A one-dimensional cluster A₃B₂ with contact forces

The real line holds three bosons A of mass 5 and two bosons B of mass 1. H = Σpᵢ²/2mᵢ + Σgᵢⱼδ(xᵢ − xⱼ) over ten pairs (ħ = 1), where g(AA) = −4, g(AB) = −2 and g(BB) = −1. Is A₃B₂ stable, and where is the bottom E of its spectrum?

Decimal bounds, including those on the margin of stability, are rounded outwards (lower ones down, upper ones up). Percentages come from the printed bounds.

A pair of reduced mass μ has the cusp exp(−κ|x|), with κ = −μg: κ(AA) = 4 × 5/2 = 10, κ(AB) = 2 × 5/6 = 5/3 and κ(BB) = 1 × 1/2 = 1/2. So A₂ is bound at −½ × 10 × 4 = −20, AB is bound at −½ × 5/3 × 2 = −5/3 and B₂ is bound at −½ × 1/2 × 1 = −1/4.

Hall–Post: the internal kinetic energy is the sum of the pairs' relative ones with weights (mᵢ + mⱼ)/17, and each weight divides that pair's energy. That gives E ≥ −3 × 20/(10/17) − 6 × (5/3)/(6/17) − (1/4)/(2/17) = −3179/24 ≥ −132.4584.

Barta: E is at least the least Hψ/ψ of any positive ψ. The product ψ of the ten cusps cancels every δ, and decays in each gap at the rate a = Σκ of the pairs spanning it. With vᵢ = −∂ᵢ ln ψ/mᵢ, the six orderings up to reflection have
ordering | a | v | Hψ/ψ = −Σ½mv² | probability, rounded to sum to 1
AAABB | 70/3, 80/3, 10, 11/2 | −14/3, −2/3, 10/3, 9/2, 11/2 | −490/9 − 10/9 − 250/9 − 81/8 − 121/8 = −1303/12 | 0.3555
AABAB | 70/3, 80/3, 51/2, 11/2 | −14/3, −2/3, 7/6, 4, 11/2 | −490/9 − 10/9 − 49/72 − 40 − 121/8 = −4009/36 | 0.1394
AABBA | 70/3, 80/3, 51/2, 70/3 | −14/3, −2/3, 7/6, 13/6, 14/3 | −490/9 − 10/9 − 49/72 − 169/72 − 490/9 = −4069/36 | 0.0329
ABAAB | 70/3, 51/2, 51/2, 11/2 | −14/3, −13/6, 0, 4, 11/2 | −490/9 − 169/72 − 40 − 121/8 = −1343/12 | 0.1458
ABABA | 70/3, 51/2, 51/2, 70/3 | −14/3, −13/6, 0, 13/6, 14/3 | −490/9 − 169/72 − 169/72 − 490/9 = −1363/12 | 0.0172
BAAAB | 11/2, 51/2, 51/2, 11/2 | −11/2, −4, 0, 4, 11/2 | −121/8 − 40 − 40 − 121/8 = −441/4 | 0.3092
The least value, in ABABA, proves E ≥ −1363/12 ≥ −113.5834. The probabilities go as 1/Πa, halved for ABABA and BAAAB with no separate mirror image, and averaging with their unrounded values gives E ≤ −110.2039.

The v need not be a gradient. Squaring ∂ᵢ + mᵢvᵢ proves E ≥ −max Σ½mv² whenever the separation speeds of two neighbours, before and after their exchange, add up to at least −2g: 8 for AA, 4 for AB and 2 for BB. The optimum rounds to this, with v reversed and negated in mirror images.
ordering | v | Σ½mv²
AAABB | −4.69, −0.69, 3.31, 4.64, 5.64 | 110.24035
AABAB | −4.65, −0.65, 1.27, 3.94, 5.56 | 110.18475
AABBA | −4.63, −0.63, 1.2, 2.2, 4.58 | 110.1655
ABAAB | −4.62, −2.12, −0.04, 3.96, 5.54 | 110.162
ABABA | −4.59, −2.17, 0, 2.17, 4.59 | 110.0494
BAAAB | −5.5, −4, 0, 4, 5.5 | 110.25
In AAABB, for instance, AA has 2 × 4 = 8, AB has 1.33 + 2.67 = 4 with AABAB and BB has 2 × 1 = 2. Hence E ≥ −110.25.

For an upper bound, let the rate in a gap depend freely on the two groups that it separates: a = 23.3 for A–A₂B₂, 5.5 for B–A₃B, 26.7 for A₂–AB₂, 25.5 for AB–A₂B and 10.2 for B₂–A₃.
ordering | probability | v | Σ½mv² | contacts Σga
AAABB | 0.3509 | −4.66, −0.68, 3.3, 4.7, 5.5 | 108.8 | −93.2 − 106.8 − 20.4 − 5.5 = −225.9
AABAB | 0.1404 | −4.66, −0.68, 1.2, 4, 5.5 | 111.3 | −93.2 − 53.4 − 51 − 11 = −208.6
AABBA | 0.0331 | −4.66, −0.68, 1.2, 2.2, 4.66 | 112.9 | −93.2 − 53.4 − 25.5 − 46.6 = −218.7
ABAAB | 0.1470 | −4.66, −2.2, 0, 4, 5.5 | 111.8 | −46.6 − 51 − 102 − 11 = −210.6
ABABA | 0.0173 | −4.66, −2.2, 0, 2.2, 4.66 | 113.4 | −46.6 − 51 − 51 − 46.6 = −195.2
BAAAB | 0.3113 | −5.5, −4, 0, 4, 5.5 | 110.3 | −11 − 102 − 102 − 11 = −226
The unrounded entries give E ≤ −110.2073, and sums of 3, 8 and 24 such functions, with identical particles told apart and then symmetrized, give −110.2108, −110.2114 and −110.2121 (2.0 s).

Against E ≤ −110.2121, relative gaps are 20% for Hall–Post, 3.1% for Barta and 0.0053% for the unrounded v, whose bound is −110.2179 (20 ms). Uncertified, the optimum's multipliers (and the trial state) give probability 0.346 (0.351) to AAABB, 0.312 (0.310) to BAAAB and 0.148 (0.147) to ABAAB, the trial state's three likeliest orderings, while ⟨δ⟩ is 13.72 (13.72) for AA, 4.41 (4.42) for AB and 2.81 (2.80) for BB.

The same bound on the fragments gives thresholds of at least −93.7550 for B + A₃B, −321/4 for B₂ + A₃, at least −34.3817 for A + A₂B₂, at least −27.9186 for AB + A₂B and at least −24.3849 for A₂ + AB₂. So A₃B₂ is stable, by at least 16.4571, or about 15% of |E|.